A wire network of seven cells at flux 1/4 per square

1 2 2 ·
1 3 2 4
5 6 2 7

Equal digits mark the unit squares of one cell, and thin wires follow the cells' outlines. With f = 1/4 flux quanta per square, bound the lowest eigenvalue λ of (−i d/ds − a)², where a is the vector potential along a wire and junctions are Kirchhoff. In a superconductor, λ sets the Little–Parks shift of Tc.

Bounds are rounded outwards (lower ones down, upper ones up). Percentages come from the printed bounds.

From the picture's lower left corner, the junctions are at A(1, 3), B(1, 2), C(3, 2), D(0, 1), E(1, 1), F(2, 1), G(3, 1), H(4, 1), I(1, 0), J(2, 0), K(3, 0). A ring of length P whose flux is δ from an integer costs at least (2πδ/P)². Share out each wire's kinetic energy among rings:

cells enclosed | wires | P | flux | level | share | share×level ≥
1 | AB AD BE DE | 6 | 1/2 | π²/36 | 1/4 | 0.0685
4 | CG CH GH | 4 | 1/4 | π²/64 | 1/4 | 0.0385
7 | GH GK HK | 4 | 1/4 | π²/64 | 1/4 | 0.0385
3, 6 | BE BF EI FJ IJ | 6 | 1/2 | π²/36 | 1/4 | 0.0685
4, 7 | CG CH GK HK | 6 | 1/2 | π²/36 | 1/4 | 0.0685
5, 6 | DE DI EF FJ IJ | 6 | 1/2 | π²/36 | 1/4 | 0.0685
2, 3, 6 | AB AC BE CG EI GK IJ JK | 10 | 3/2 | π²/100 | 1/2 | 0.0493
2, 4, 7 | AB AC BF CH FJ HK JK | 12 | 3/2 | π²/144 | 1/4 | 0.0171
1, 2, 3, 4, 5, 7 | AC AD CH DI EF EI FJ HK JK | 16 | 5/2 | π²/256 | 1/4 | 0.0096

No wire's shares may exceed 1 in all, and each wire collects share×level from every ring through it. The phase θ is for later.

wire | cells beside it | ℓ | θ = 2πf∫x dy | share used | cost per probability
AB | 1, 2 | 1 | −π/2 | 1 | 0.0685 + 0.0493 + 0.0171 = 0.1349
AC | 2 | 3 | −3π/2 | 1 | 0.0493 + 0.0171 + 0.0096 = 0.0760
AD | 1 | 3 | 0 | 1/2 | 0.0685 + 0.0096 = 0.0781
BE | 1, 3 | 1 | −π/2 | 1 | 0.0685 + 0.0685 + 0.0493 = 0.1863
BF | 2, 3 | 2 | −π | 1/2 | 0.0685 + 0.0171 = 0.0856
CG | 2, 4 | 1 | −3π/2 | 1 | 0.0385 + 0.0685 + 0.0493 = 0.1563
CH | 4 | 2 | −2π | 1 | 0.0385 + 0.0685 + 0.0171 + 0.0096 = 0.1337
DE | 1, 5 | 1 | 0 | 1/2 | 0.0685 + 0.0685 = 0.1370
DI | 5 | 2 | 0 | 1/2 | 0.0685 + 0.0096 = 0.0781
EF | 3, 6 | 1 | 0 | 1/2 | 0.0685 + 0.0096 = 0.0781
EI | 5, 6 | 1 | −π/2 | 1 | 0.0685 + 0.0493 + 0.0096 = 0.1274
FJ | 2, 6 | 1 | −π | 1 | 0.0685 + 0.0685 + 0.0171 + 0.0096 = 0.1637
GH | 4, 7 | 1 | 0 | 1/2 | 0.0385 + 0.0385 = 0.0770
GK | 2, 7 | 1 | −3π/2 | 1 | 0.0385 + 0.0685 + 0.0493 = 0.1563
HK | 7 | 2 | −2π | 1 | 0.0385 + 0.0685 + 0.0171 + 0.0096 = 0.1337
IJ | 6 | 1 | 0 | 1 | 0.0685 + 0.0685 + 0.0493 = 0.1863
JK | 2 | 1 | 0 | 1 | 0.0493 + 0.0171 + 0.0096 = 0.0760

The cheapest wire bounds the whole, so λ ≥ 0.0760, set by AC and JK. From above, London's trial state has constant modulus. If its phase winds (1, 1, 0, 0, 0, 0, 0) times around the cells, its loop currents 2πj obey Kirchhoff's equations, with lengths as resistances and winding − flux as the source:

6j₁ − j₂ − j₃ − j₅ = 1 − 1/2
−j₁ + 10j₂ − 2j₃ − j₄ − j₆ − j₇ = 1 − 1
−j₁ − 2j₂ + 4j₃ − j₆ = −1/4
−j₂ + 4j₄ − j₇ = −1/4
−j₁ + 4j₅ − j₆ = −1/4
−j₂ − j₃ − j₅ + 4j₆ = −1/4
−j₂ − j₄ + 4j₇ = −1/4

Thus j ≈ (0.0437, −0.0491, −0.1066, −0.0997, −0.0821, −0.1219, −0.0997), and Σj×(right side) ≈ 0.14935. Times 4π², over the total length 25, this gives λ ≤ 0.2359. The windings (1, 2, 0, 0, 0, 0, 0) give the next-lowest value, 0.3018.

Solving on each wire gives an exact count. The levels below k² number Σ⌊kℓ/π⌋ plus the negative pivots of the Hermitian matrix with diagonal Σ cot kℓ and off-diagonals −Σexp(iθ)/sin kℓ.

Here every kℓ is below π, so only the pivots count.

k | pivots, A to K | count
0.4347 | 2.70, 3.06, 2.60, 2.43, 5.67, 3.32, 4.04, 1.27, 2.51, 2.86, 0.0059 | 0
0.4348 | 2.70, 3.06, 2.60, 2.43, 5.67, 3.32, 4.04, 1.27, 2.51, 2.86, −0.0046 | 1

The count gives 0.188964 ≤ λ ≤ 0.189052. The rings reach 40% of that upper bound, and London's exceeds it by 25%.

The three methods at this and other fields:

flux f | rings' bound, best shares | λ | London's bound | windings
1/12 | 0.0341 | 0.0712 to 0.0713 | 0.0784 | (0, 1, 0, 0, 0, 0, 0)
1/6 | 0.0582 | 0.116 to 0.117 | 0.142 | (0, 1, 0, 0, 0, 0, 0)
1/4 | 0.0782 | 0.188964 to 0.189052 | 0.236 | (1, 1, 0, 0, 0, 0, 0)
1/3 | 0.0392 | 0.198 to 0.199 | 0.323 | (1, 2, 0, 0, 0, 0, 0)
5/12 | 0.0480 | 0.193 to 0.194 | 0.384 | (1, 2, 0, 0, 0, 1, 0)
1/2 | 0.0846 | 0.197 to 0.198 | 0.407 | (1, 2, 0, 0, 0, 1, 1)